A strict-correlation bound on the ground state of four electrons hopping on 9 sites of a face-centred cubic lattice

A finite lattice model has four spin-polarized electrons, at most one per site. With coordinates in units of 1/√2, the sites are A (2,1,0), B (1,2,0), C (2,0,1), D (1,1,1), E (3,1,1), F (2,2,1), G (1,0,2), H (0,1,2), J (3,2,2). The Coulomb pair energy 100/r is rounded to w = 100, 71, 58, 50, 45 at squared distances r² = 1, 2, 3, 4, 5. With n_i counting the particles on site i, the Hamiltonian is Ĥ = T + W, where W is the total repulsion and T hops with amplitude −t = −50 along the bonds AB, AC, AD, AE, AF, BD, BF, CD, CE, CG, DF, DG, DH, EF, EJ, FJ, GH. E₀ is its lowest eigenvalue.

Bounds are rounded outwards (lower ones down, upper ones up). Gaps come from the printed numbers.

The pair energies are
    B   C   D   E   F   G   H   J
A 100 100 100 100 100  58  50  58
B      58 100  58 100  50  58  50
C         100 100  71 100  58  58
D              71 100 100 100  58
E                 100  58  45 100
F                      58  58 100
G                         100  50
H                              45

Upper bounds. Without hopping, the best configuration (list of occupied sites) is BCHJ, with repulsion 58 + 58 + 50 + 58 + 58 + 45 = 327, so E₀ ≤ 327. A trial vector from diagonalizing 126 states gives E₀ ≤ 45.44, with ⟨n⟩ = A 0.30, B 0.61, C 0.55, D 0.22, E 0.34, F 0.26, G 0.36, H 0.65, J 0.72 (rounding makes them total 4.01). Gaps are relative to the 281.56 that hopping gains.

Lower bounds. For any potential u, Ĥ = (T + Σ u_i n_i) + (W − Σ u_i n_i). The first part describes free fermions, and is at least the sum of its lowest filled levels, which are rounded down here. The second is classical, and is at least its minimum over the 126 configurations.
1. Take u = 0. The filled levels sum to −209.41 − 92.96 − 44.88 − 23.27 = −370.52. The classical minimum is 327, at BCHJ. So E₀ ≥ −43.52 (gap 32%).
2. Take the mean field of the trial occupations, Σ_{j≠i} w_ij ⟨n_j⟩, rounded and shifted: u = (93, 21, 55, 139, 84, 117, 61, 3, 0). The filled levels sum to −129.27 − 48.54 − 11.68 + 14.67 = −174.82. The classical minimum is 487 − 401 = 86, at DEFG. So E₀ ≥ −88.82 (gap 48%).
3. Maximize over u, which is Kohn–Sham theory with the strictly correlated functional, and round: u = (47, 5, 26, 68, 52, 60, 13, 0, 2). The filled levels sum to −168.48 − 71.15 − 25.78 − 4.80 = −270.21. The classical minimum is 369 − 75 = 294, at ACHJ (tied with 11 others). So E₀ ≥ 23.79 (gap 7.7%).

Before u is rounded, mixtures of the free ground states and of the classical minima share one density, A 0.30, B 0.59, C 0.56, D 0.25, E 0.33, F 0.28, G 0.40, H 0.60, J 0.69 (uncertified). The determinant of the filled levels is itself a trial state, with energy at most 47.9. The gap of 21.65 has two sources: the trial vector lies 2.16 above step 3's sum of levels and 19.49 above its classical minimum. Eight of the vector's likeliest configurations are
configuration | repulsion W | Σu | W − Σu above its minimum | probability
BCHJ | 58 + 58 + 50 + 58 + 58 + 45 = 327 | 33 | 0 | 0.129
BCGJ | 58 + 50 + 50 + 100 + 58 + 50 = 366 | 46 | 26 | 0.052
ACHJ | 100 + 50 + 58 + 58 + 58 + 45 = 369 | 75 | 0 | 0.045
ABHJ | 100 + 50 + 58 + 58 + 50 + 45 = 361 | 54 | 13 | 0.043
BCEH | 58 + 58 + 58 + 100 + 58 + 45 = 377 | 83 | 0 | 0.042
BEHJ | 58 + 58 + 50 + 45 + 100 + 45 = 356 | 59 | 3 | 0.042
CFHJ | 71 + 58 + 58 + 58 + 100 + 45 = 390 | 88 | 8 | 0.042
BEGJ | 58 + 50 + 50 + 58 + 100 + 50 = 366 | 72 | 0 | 0.033

Changing the hopping, with u optimized anew and each gap relative to that hopping's gain:
t | E₀ ≥, with u = 0 | E₀ ≥, best u | E₀ ≤ | gap
2 | 312.1 | 325.35 | 326.02 | 68%
5 | 289.9 | 316.99 | 320.64 | 57%
20 | 178.8 | 232.22 | 247.80 | 20%
50 | −43.6 | 23.79 | 45.44 | 7.7%
200 | −1155.0 | −1076.15 | −1051.89 | 1.8%